Four electrons on a ring with a sideways force

Four electrons (ħ = m = 1) move in the continuum on a ring of circumference 10, with −5 ≤ x ≤ 5, in the potential v(x) = −0.2 cos(πx/5). They have the softened Coulomb repulsion w(r) = 1/√(r² + 0.25) along the chord r = (10/π)|sin(πΔx/10)|. E is the lowest singlet without flux. What does a flux Φ of half a quantum do?

Bounds, including those on w and one-electron levels, are rounded outwards (lower ones down, upper ones up). Gaps come from the printed numbers.

The lowest one-electron levels are:
Φ | orbital | free wavenumber | energy to first order in v | certified at least
0 | 1 | 0 | 0 + 0 | −0.077
0 | 2, 3 | ±(1/5)π | 0.197 + 0 ± 0 | 0.180, 0.256
0 | 4, 5 | ±(2/5)π | 0.790 + 0 ± 0 | 0.796, 0.796
0 | 6, 7 | ±(3/5)π | 1.777 + 0 ± 0 | 1.779, 1.779
½ | 1, 2 | ±(1/10)π | 0.049 + 0 ± 0.100 | −0.071, 0.117
½ | 3, 4 | ±(3/10)π | 0.444 + 0 ± 0 | 0.451, 0.462
Dropping w gives E ≥ −2 × 0.077 + 2 × 0.180 = 0.206, and w ≥ w(10/π) ≥ 0.310 for each of six pairs raises that to 2.066.

A preliminary trial state gives E ≤ 3.48. Bazley's inequality w ≥ P[P(w + c)⁻¹P]⁻¹P − c holds for any projection P and shift c > 0. If P keeps the orbital products with energy under the cutoff 3.48 + 6c, all others stay at or above 3.48, and a finite matrix gives the bound. Projected singly, the pairs in the orbitals (1,1,2,2), even or odd under exchange, would trade means for harmonic means:
pair | number | ⟨w⟩ | 1/⟨1/(w + 0.3)⟩ − 0.3
(1,1) even | 1 | 0.850 | 0.670
(1,2) odd | 3 | 0.670 − 0.236 ≈ 0.434 | 0.407
(1,2) even | 1 | 0.670 + 0.236 ≈ 0.906 | 0.726
(2,2) even | 1 | 0.730 | 0.546
First order is about 0.206 + 0.850 + 3 × 0.434 + 0.906 + 0.730 ≈ 3.994. The cutoff 5.28 keeps 289 singlets and gives 3.447.

Rayleigh–Ritz gives upper bounds, and gaps are relative to w's effect, 3.25.
c | cutoff | states | lower | upper | gap | time
0.3 | 5.28 | 289 | 3.447 | 3.460 | 0.40% | 0.11 s
1 | 9.48 | 933 | 3.4549 | 3.4578 | 0.089% | 0.51 s
So 3.4549 ≤ E ≤ 3.4578.

The same method encloses the other states.
state | bound without w | main orbitals and weight | lower | upper | minus E
lowest triplet at Φ = 0 | 0.282 | (1,1,2,3), 79% | 3.3573 | 3.3601 | [−0.1005, −0.0948]
lowest quintet at Φ = 0 | 1.155 | (1,2,3,4), 98% | 3.84552 | 3.84596 | [0.38772, 0.39106]
lowest singlet at Φ = ½ | 0.092 | (1,1,2,2), 72% | 3.2631 | 3.2643 | [−0.1947, −0.1906]
lowest triplet at Φ = ½ | 0.426 | (1,1,2,3), 65% | 3.5071 | 3.5100 | [0.0493, 0.0551]
lowest quintet at Φ = ½ | 0.959 | (1,2,3,4), 98% | 3.64894 | 3.64938 | [0.19114, 0.19448]
The flux lowers the ground state by between 0.0930 and 0.0970. The ground state is a triplet at Φ = 0 and a singlet at Φ = ½.

Other repulsions give:
w | ground state at Φ = 0 | at Φ = ½ | shift
0.1/√(r² + 0.25) | singlet [0.57975, 0.58015] | singlet [0.44283, 0.44323] | [−0.13732, −0.13652]
0.25/√(r² + 0.25) | triplet [1.0964, 1.0976] | singlet [0.9455, 0.9468] | [−0.1521, −0.1496]
0.5/√(r² + 0.25) | triplet [1.8722, 1.8769] | singlet [1.7467, 1.7495] | [−0.1302, −0.1227]
1.5/√(r² + 0.25) | triplet [4.7685, 4.7764] | singlet [4.6981, 4.7030] | [−0.0783, −0.0655]